Ising model on the maple-leaf lattice, with J₁, J₁′, J₁″, J₂ and J₃

The infinite maple-leaf lattice consists of the integer points (x, y) with x + 3y not divisible by 7, with metric R² = x² + xy + y². Each site has a spin σ = ±1, and H = Σ J σᵢσⱼ, counting each pair once, with couplings labelled by symmetry class.

class | R² | example | pairs per site
1 | 1 | (1,0) to (2,0) | 1
1′ | 1 | (1,0) to (0,1) | 1
1″ | 1 | (0,1) to (1,1) | 1/2
2 | 3 | (−1,0) to (0,1) | 1
3 | 4 | (1,0) to (3,0) | 1

Bound the ground-state energy per site, E₀, for (J₁, J₁′, J₁″, J₂, J₃) = (3, −3, 3, 1, 1), (4, 2, −1, 1, −1), (5, 3, 3, 2, 2), (3, 1, 1, −2, −1) and (5, 1, 3, −2, 2).

With spatial averages C = ⟨σᵢσⱼ⟩, the energy per site is E = J₁C₁ + J₁′C₁′ + (1/2)J₁″C₁″ + J₂C₂ + J₃C₃. An inequality that holds in every state of a small cluster can be averaged over all the cluster's symmetry images. That makes it a linear constraint on these moments in any configuration, periodic or not. Below, a, b, c, … are the values on a cluster's sites, in order, and brackets give the classes of their pairs. Each step adds a constraint that the last optimum violates, and minimizes E again. The steps were picked from a wider search, with the final certificate known.

For (3, −3, 3, 1, 1), E = 3C₁ − 3C₁′ + (3/2)C₁″ + C₂ + C₃. Term by term, E ≥ −19/2 at the moments (C₁, C₁′, C₁″, C₂, C₃) = (−1, 1, −1, −1, −1).
On the triangle a (1,0), b (−1,1), c (0,1) [ac, bc in class 1′; ab in 2], ⟨(a+b−c)²⟩ = 3 − 4C₁′ + 2C₂ ≥ 1, as the sum is odd, so L₁ = 1 − 2C₁′ + C₂ ≥ 0. It was −2 at the last optimum; now linear programming gives E ≥ −15/2 at (−1, 1, −1, 1, −1).
On the equilateral triangle a (1,0), b (2,0), c (1,1) [all pairs in class 1], (a+b+c)² ≥ 1 gives L₂ = 1 + 3C₁ ≥ 0. It was −2; now E ≥ −11/2 at (−1/3, 1, −1, 1, −1).
On (1,0), (2,0), (3,0) [ab in 1; bc in 1′; ac in 3], (a−b+c)² ≥ 1 gives L₃ = 1 − C₁ − C₁′ + C₃ ≥ 0. It was −2/3; now E ≥ −29/6 at (−1/3, 1, −1, 1, −1/3).
On (1,0), (0,1), (1,1) [ac in 1; ab in 1′; bc in 1″], (b+c−a)² ≥ 1 gives L₄ = 1 − C₁ − C₁′ + C₁″ ≥ 0. It was −2/3, but (−1/3, 1/3, −1, −1/3, −1) still reaches −29/6.
On (0,1), (1,1), (0,3) [ab in 1″; bc in 2; ac in 3], (a+b+c)² ≥ 1 gives L₅ = 1 + C₁″ + C₂ + C₃ ≥ 0. It was −4/3; now E ≥ −13/3 at (−1/3, 2/3, −2/3, 1/3, −2/3).
The certificate is E + 13/3 = (5/8)L₁ + (19/12)L₂ + (5/8)L₃ + (9/8)L₄ + (3/8)L₅, in which no term is negative. From above, a search of periodic cells suggests σ = −1 only where 4x + 5y ≡ 1, 4, 5, 8, 11, 12, 16, 17, 20, 23, 24, 27 mod 28 (24-site cell). Per cell 16 of 24, 4 of 24, 10 of 12, 8 of 24 and 20 of 24 pairs are antiparallel, which matches the optimum, so E₀ = −13/3.
Relative to the ordering energy (a uniformly random configuration’s energy minus this one’s), 13/3, the gap went 119%, 73%, 27%, 12%, 12%, 0, and dropping one constraint reopens it to 19% (L₁), 73% (L₂), 6.4% (L₃), 12% (L₄) or 12% (L₅). For general couplings the multipliers are (4J₂ − 2J₁′ − J₁″ − 2J₃)/8 on L₁, (4J₁ − 2J₁′ + J₁″ − 4J₂ + 2J₃)/12 on L₂, (6J₃ − 2J₁′ − J₁″ − 4J₂)/8 on L₃, (3J₁″ − 2J₁′ − 4J₂ − 2J₃)/8 on L₄ and (2J₁′ + J₁″ + 4J₂ + 2J₃)/8 on L₅. Varying J₁″ alone, the proof holds for 0 ≤ J₁″ ≤ 8. Below 0 the structure is beaten by σ = −1 only where 2x − y ≡ 1, 6, 9, 10, 11, 12 mod 14 (12-site cell), with moments (−1/3, 1/3, 1/3, −1/3, −1). Above 8 it is beaten by σ = −1 only where 2x − y ≡ 1, 2, 3 mod 7 (6-site cell), with moments (−1/3, 1/3, −1, −1/3, 1/3).

For (4, 2, −1, 1, −1), E = 4C₁ + 2C₁′ − (1/2)C₁″ + C₂ − C₃. With L₁ to L₅, E ≥ −35/6 at (−1/3, −1, 1, −1, 1).
On the sites of L₁, (a+b+c)² ≥ 1 gives L₆ = 1 + 2C₁′ + C₂ ≥ 0. It was −2; now E ≥ −23/6 at (−1/3, −1, 1, 1, 1).
On the sites of L₄, (a+b−c)² ≥ 1 gives L₇ = 1 − C₁ + C₁′ − C₁″ ≥ 0. It was −2/3, but (−1/3, −1/3, 1, −1/3, 1) still reaches −23/6.
On the sites of L₅, (b+c−a)² ≥ 1 gives L₈ = 1 − C₁″ + C₂ − C₃ ≥ 0. It was −4/3; now E ≥ −65/18 at (−1/3, −7/9, 5/9, 5/9, 1).
On the sites of L₃, (b+c−a)² ≥ 1 gives L₉ = 1 − C₁ + C₁′ − C₃ ≥ 0. It was −4/9; now E ≥ −10/3 at (−1/3, −2/3, 2/3, 1/3, 2/3).
The certificate is E + 10/3 = (19/12)L₂ + (5/8)L₆ + (1/8)L₇ + (3/8)L₈ + (5/8)L₉. Take σ = −1 only where 4x + 5y ≡ 1, 3, 4, 6, 8, 10, 11, 13, 16, 19, 23, 26 mod 28 (24-site cell). Per cell 16 of 24, 20 of 24, 2 of 12, 8 of 24 and 4 of 24 pairs are antiparallel, which matches the optimum, so E₀ = −10/3.
Relative to the ordering energy, 10/3, the gap went 75%, 15%, 15%, 8.3%, 0, and dropping one constraint reopens it to 95% (L₂), 35% (L₆), 1.7% (L₇), 15% (L₈) or 8.3% (L₉). The simpler choice of σ = −1 only where y ≡ 0 mod 2 (12-site cell) has moments (−1/3, −1/3, −1/3, −1/3, 1), so the certificate's nonzero term is L₇ = 4/3, and it lies (1/8)·(4/3) = 1/6 above the lower bound.

For (5, 3, 3, 2, 2), E = 5C₁ + 3C₁′ + (3/2)C₁″ + 2C₂ + 2C₃. With L₁ to L₉, E ≥ −37/6 at (−1/3, −1, −1, 1, −1).
On the sites of L₃, (a+b+c)² ≥ 1 gives L₁₀ = 1 + C₁ + C₁′ + C₃ ≥ 0. It was −4/3; now E ≥ −29/6 at (−1/3, −5/9, −1, 1/9, −1/9).
On the sites of L₄, (a+b+c)² ≥ 1 gives L₁₁ = 1 + C₁ + C₁′ + C₁″ ≥ 0. It was −8/9; now E ≥ −9/2 at (−1/3, −1/3, −1/3, −1/3, −1/3).
The certificate is E + 9/2 = (5/4)L₂ + (9/8)L₅ + (7/8)L₆ + (7/8)L₁₀ + (3/8)L₁₁. Take σ = −1 only where 2x − y ≡ 1, 4, 5, 9, 10, 13 mod 14 (12-site cell). Per cell 8 of 12, 8 of 12, 4 of 6, 8 of 12 and 8 of 12 pairs are antiparallel, which matches the optimum, so E₀ = −9/2.
Relative to the ordering energy, 9/2, the gap went 37%, 7.4%, 0, and dropping one constraint reopens it to 56% (L₂), 33% (L₅), 26% (L₆), 17% (L₁₀) or 7.4% (L₁₁). As C₁″ = −1/3 − (1/6)L₂ + (1/4)L₅ − (1/4)L₆ − (1/4)L₁₀ + (3/4)L₁₁, any configuration within ε of E₀ has −1/3 − (2/7)ε ≤ C₁″ ≤ −1/3 + 2ε.

For (3, 1, 1, −2, −1), E = 3C₁ + C₁′ + (1/2)C₁″ − 2C₂ − C₃. With L₁ to L₁₁, E ≥ −9/2 at (−1/3, −1/3, −1/3, 1, 1).
On the sites of L₅, (a+b−c)² ≥ 1 gives L₁₂ = 1 + C₁″ − C₂ − C₃ ≥ 0. It was −4/3; now E ≥ −25/6 at (−1/3, −1, 1/3, 1, 1/3).
The certificate is E + 25/6 = (7/6)L₂ + (1/2)L₇ + L₁₂ + (1/2)(1 + C₁′) + (1 − C₂). Take σ = −1 only where 2x − y ≡ 1, 2, 5, 6, 10, 11 mod 14 (12-site cell). Per cell 8 of 12, 12 of 12, 2 of 6, 0 of 12 and 4 of 12 pairs are antiparallel, which matches the optimum, so E₀ = −25/6.
Relative to the ordering energy, 25/6, the gap went 8.0%, 0, and dropping one constraint reopens it to 56% (L₂) or 8.0% (L₁₂). Dropping just L₇ costs nothing. For general couplings the multipliers are (2J₁ − J₁″ − 2J₃)/6 on L₂, (−J₁″ − 2J₃)/2 on L₇, −J₃ on L₁₂, (2J₁′ + J₁″ + 2J₃)/2 on (1 + C₁′) and J₃ − J₂ on (1 − C₂). Varying J₁″ alone, the proof holds for 0 ≤ J₁″ ≤ 2.

For (5, 1, 3, −2, 2), E = 5C₁ + C₁′ + (3/2)C₁″ − 2C₂ + 2C₃. With L₁ to L₁₂, E ≥ −41/6 at (−1/3, 1/3, −1, 1, −1).
The certificate is E + 41/6 = (4/3)L₂ + L₁₀ + (3/2)(1 + C₁″) + 2(1 − C₂) + (1 + C₃). Take σ = −1 only where x − 4y ≡ 1, 4, 5, 10, 13, 16, 17, 19, 20 mod 21 (18-site cell). Per cell 12 of 18, 6 of 18, 9 of 9, 0 of 18 and 18 of 18 pairs are antiparallel, which matches the optimum, so E₀ = −41/6.
Relative to the ordering energy, 41/6, dropping one constraint reopens the gap to 39% (L₂). Dropping just L₁₀ costs nothing. As C₁′ = 1/3 − (1/3)L₂ + L₁₀ − (1 + C₃), any configuration within ε of E₀ has 1/3 − ε ≤ C₁′ ≤ 1/3 + ε.

The searches whose results were kept took 0.3 s.